The spectral gap from a supersymmetric partner

(a) On the line let W = x³ + x/2 − 3 and H₋ = −d²/dx² + W² − W′. Bound the gap Δ above its ground state.
(b) As in (a), with W = 2x³ + x/2 − 3.

Bounds are rounded outwards (lower ones down, upper ones up). Percentages come from the rounded numbers as printed.

(a) With Q = d/dx + W, H₋ = Q†Q annihilates the normalizable exp(−∫W). QQ† has the same spectrum without that zero, so Δ is the lowest level of H = QQ† = −d²/dx² + V, with V = W² + W′. Here V = x⁶ + x⁴ − 6x³ + 13x²/4 − 3x + 19/2.

As H = H₋ + 2W′ and
  2W′ − 1 = 6x² ≥ 0
the Bakry–Émery bound is Δ ≥ 1.

For real w(x), integrating ‖ψ′ + wψ‖² by parts gives H = A†A + U, with A = d/dx + w and U = V + w′ − w². As A†A ≥ 0, Δ ≥ inf U, and a number lies under U if the difference can be written with no negative term.

With w = ax³, U = (1 − a²)x⁶ + x⁴ − 6x³ + (3a + 13/4)x² − 3x + 19/2, and inf U is largest near a = 0.643. For w = 3x³/4,
  w′ = 9x²/4 and w² = 9x⁶/16
  U = 7x⁶/16 + x⁴ − 6x³ + 11x²/2 − 3x + 19/2
  U − 20/3 = 7x⁶/16 + x⁴ − 6x³ + 11x²/2 − 3x + 17/6 = (x − 4/3)²[(7/16)x²(x + 4/3)² + (23/9)(x + 11/69)² + 1519/6831] + (289/198)(x − 193/153)² ≥ 0
so Δ ≥ 20/3 > 6.66.

No orthogonality is needed for an upper bound on the partner. Take ψ = φ = e^(−3(x − 2/3)²/2), so that ψ′/φ = 2 − 3x. Averaging over the normalized φ², x is Gaussian with mean 2/3 and variance 1/6, so ⟨x⟩ = 2/3, ⟨x²⟩ = 11/18, ⟨x³⟩ = 17/27, ⟨x⁴⟩ = 235/324 and ⟨x⁶⟩ = 7037/5832. Then
  kinetic = ⟨9x² − 12x + 4⟩ = 11/2 − 8 + 4 = 3/2
  potential = ⟨x⁶ + x⁴ − 6x³ + 13x²/4 − 3x + 19/2⟩ = 7037/5832 + 235/324 − 34/9 + 143/72 − 2 + 19/2 = 22279/2916
and Δ ≤ 3/2 + 22279/2916 = 26653/2916 < 9.15.

So 6.66 ≤ Δ ≤ 9.15, a gap of 28% of Δ itself. Numerically (uncertified) Δ ≈ 8.781. On the same scale the lower bounds 1.00 and 6.66 miss it by 89% and 24%, and the upper by 4.2%.

(b) Here V = 4x⁶ + 2x⁴ − 12x³ + 25x²/4 − 3x + 19/2.

As H = H₋ + 2W′ and
  2W′ − 1 = 12x² ≥ 0
the Bakry–Émery bound is Δ ≥ 1.

With w = ax³, U = (4 − a²)x⁶ + 2x⁴ − 12x³ + (3a + 25/4)x² − 3x + 19/2, and inf U is largest near a = 1.56. For w = 3x³/2,
  w′ = 9x²/2 and w² = 9x⁶/4
  U = 7x⁶/4 + 2x⁴ − 12x³ + 43x²/4 − 3x + 19/2
  U − 44/5 = 7x⁶/4 + 2x⁴ − 12x³ + 43x²/4 − 3x + 7/10 = (x − 1)²[(7/4)x²(x + 1)² + (x − 1/2)² + 9x²/2] + (5/4)(x − 3/5)² ≥ 0
so Δ ≥ 44/5 = 8.8.

With w = kx³ + bx + a, U = (4 − k²)x⁶ + (2 − 2bk)x⁴ − (2ak + 12)x³ + (−b² + 3k + 25/4)x² − (2ab + 3)x − a² + b + 19/2, and inf U is largest near a = −0.898, b = 1.01 and k = 1.29. For w = 6x³/5 + 6x/5 − 1,
  w′ = 18x²/5 + 6/5 and w² = 36x⁶/25 + 72x⁴/25 − 12x³/5 + 36x²/25 − 12x/5 + 1
  U = 64x⁶/25 − 22x⁴/25 − 48x³/5 + 841x²/100 − 3x/5 + 97/10
  U − 19/2 = (9/20)(x − 2/3)² + (64/25)x²(x² − 11/10)² + (594/125)x²(x − 100/99)² + 287x²/20625 ≥ 0
so Δ ≥ 19/2 = 9.5.

Take ψ = φ = e^(−2(x − 1/2)²), so that ψ′/φ = 2 − 4x. Averaging over the normalized φ², x is Gaussian with mean 1/2 and variance 1/8, so ⟨x⟩ = 1/2, ⟨x²⟩ = 3/8, ⟨x³⟩ = 5/16, ⟨x⁴⟩ = 19/64 and ⟨x⁶⟩ = 173/512. Then
  kinetic = ⟨16x² − 16x + 4⟩ = 6 − 8 + 4 = 2
  potential = ⟨4x⁶ + 2x⁴ − 12x³ + 25x²/4 − 3x + 19/2⟩ = 173/128 + 19/32 − 15/4 + 75/32 − 3/2 + 19/2 = 1093/128
and Δ ≤ 2 + 1093/128 = 1349/128 < 10.54.

So 9.50 ≤ Δ ≤ 10.54, a gap of 10% of Δ itself. Numerically (uncertified) Δ ≈ 10.253. On the same scale the lower bounds 1.00, 8.80 and 9.50 miss it by 90%, 14% and 7.3%, and the upper by 2.8%.